Classical spins with pseudo-dipolar, Dzyaloshinskii–Moriya and single-ion terms on the bcc lattice, with J₁, P₁, D₁ and A

The infinite bcc lattice consists of the integer points (x, y, z) with all three coordinates even or all odd, with metric R² = x² + y² + z². Each site has a classical unit vector S in three dimensions, and each pair of class 1 has the energy J₁ S·S′ + P₁(n·S)(n·S′) + D₁ n·(S×S′). For the separation (x, y, z) from S to S′, n is the shortest integer vector along it. Each site adds A S_z².

class | R² | example | pairs per site
1 | 3 | (0,0,0) to (1,1,1) | 4

Bound the ground-state energy per site, E₀, for (J₁, P₁, D₁, A) = (3, 2, −2, −1), (−2, −2, 4, 1), (6, −1, −5, −3) and (1, 3, −1, −2).

Decimal bounds are rounded outwards (lower ones down, upper ones up). Gaps come from the printed bounds.

The Luttinger–Tisza method relaxes |S| = 1 on every site to ⟨|S|²⟩ = 1 on average. The energy is then a quadratic form in Fourier modes, so E₀ ≥ min λ(k), where λ is the lowest eigenvalue of Λ = ½ Σ M e^(ik·r), summed over the separations r, with M the matrix of a bond S·MS′ (and twice the single-ion matrix at r = 0). Here k·r = ux + vy + wz. The nonzero upper entries are
Λ(x,x) = Λ(y,y) = 4J₁ cos u cos v cos w + 4P₁ cos u cos v cos w
Λ(x,y) = −4P₁ sin u sin v cos w + 4D₁ i cos u cos v sin w
Λ(x,z) = −4P₁ sin u cos v sin w − 4D₁ i cos u sin v cos w
Λ(y,z) = −4P₁ cos u sin v sin w + 4D₁ i sin u cos v cos w
Λ(z,z) = 4J₁ cos u cos v cos w + 4P₁ cos u cos v cos w + A

Symmetric points of the zone, with some exact eigenvalues, are:
k₁ = (0°, 0°, 0°): 4J₁ + 4P₁ (×2), 4J₁ + 4P₁ + A
k₂ = (180°, 0°, 0°): −4J₁ − 4P₁ (×2), A − 4J₁ − 4P₁
k₃ = (90°, 90°, 0°): −4P₁, A, 4P₁
k₄ = (90°, 0°, 90°): 0, and two more
k₅ = (90°, 90°, 90°): 0 (×2), A

For (3, 2, −2, −1), the largest singular value of M is 9 in class 1, and the single-ion term is at least −1, so term by term E₀ ≥ −4·9 − 1 = −37.
In floating point, λ = 19, −21, −8, −8.5156, −1 at the symmetric points. The least found is −22.3034, at k = (163°, 17°, 6.7°). A grid of N steps along each reciprocal period misses at most B(2π/N)²/8, where B sums bounds on Λ's second derivatives in those phases. With B = 54, the grids N = 8, 64, 8192 (refined only where needed, in interval arithmetic) have the least λ = −22.1578, −22.3028, −22.3034, and so prove E₀ ≥ −26.4, −22.368, −22.3035, in 1 s.
Coplanar spins, optimized in the 8-site cell with periods (0,2,0), (2,0,−2), (3,1,5) (directions not listed), have energies per site, coupling by coupling, of (−10.22281, −7.45868, −3.96699, −0.31919) and E ≤ −21.9676. Coplanar spins at azimuth k·r on the site at r, with k = (162.4°, 17.6°, 0°), all at polar angle 90° (as whenever none is given), turning right-handedly about (1,−1,0) and averaged over a common phase, have energies (−10.90287, −7.63429, −3.26079, −1/2) and E ≤ −22.2979. So −22.3035 ≤ E₀ ≤ −22.2979. Relative to the size of the upper bound, the gaps were 66% (terms) and 0.025% (Luttinger–Tisza).

For (−2, −2, 4, 1), the largest singular value of M is 8 in class 1, and the single-ion term is at least 0, so term by term E₀ ≥ −4·8 = −32.
Here λ = −16, 16, −8, −7.5156, 0 at the symmetric points. The least found is −22.6586, at k = (21.3°, 0°, 39°). With B = 72, the grids N = 8, 64, 8192 have the least λ = −22.6274, −22.6565, −22.65858, and so prove E₀ ≥ −28.2, −22.744, −22.6586, in 4 s. The eigenvector there is elliptical, with axis ratio 0.94.
Coplanar spins with k = (0°, 0°, −45°), turning right-handedly about (0,0,1) and averaged over a common phase, have energies (−5.65685, −5.65685, −11.31371, 0) and E ≤ −22.6274. So −22.6586 ≤ E₀ ≤ −22.6274. The gaps were 41% (terms) and 0.14% (Luttinger–Tisza).

For (6, −1, −5, −3), the largest singular value of M is √111 in class 1, and the single-ion term is at least −3, so term by term E₀ ≥ −4·√111 − 3 ≥ −45.15.
Here λ = 17, −23, −4, −5.7720, −3 at the symmetric points. The least found is −29.8637, at k = (135.2°, 0°, 0°). With B = 90, the grids N = 8, 64, 8192 have the least λ = −29.8636, −29.8636, −29.8637, and so prove E₀ ≥ −36.9, −29.98, −29.8638, in 0.4 s. The eigenvector there is elliptical, with axis ratio 0.90.
Coplanar spins with k = (135°, 0°, 0°), turning right-handedly about (1,0,0) and averaged over a common phase, have energies (−16.97056, 2.82843, −14.14214, −3/2) and E ≤ −29.7842. So −29.8638 ≤ E₀ ≤ −29.7842. The gaps were 52% (terms) and 0.27% (Luttinger–Tisza).

For (1, 3, −1, −2), the largest singular value of M is 10 in class 1, and the single-ion term is at least −2, so term by term E₀ ≥ −4·10 − 2 = −42.
Here λ = 14, −18, −12, −13.0416, −2 at the symmetric points. The least found is −18, at k₂. With B = 60, the grids N = 8, 64, 8192 each have the least λ = −18, and so prove E₀ ≥ −22.7, −18.073, −18.0001, in 4 s.
Collinear spins with periods (2,0,0), (0,2,0), (0,0,2), pointing along [0,0,1] at (0,0,0); [0,0,−1] at (1,1,1), have energies (−4, −12, 0, −2) and E = −18. So −18.0001 ≤ E₀ ≤ −18. The gaps were 133% (terms) and 0.00056% (Luttinger–Tisza, all from the grid and rounding).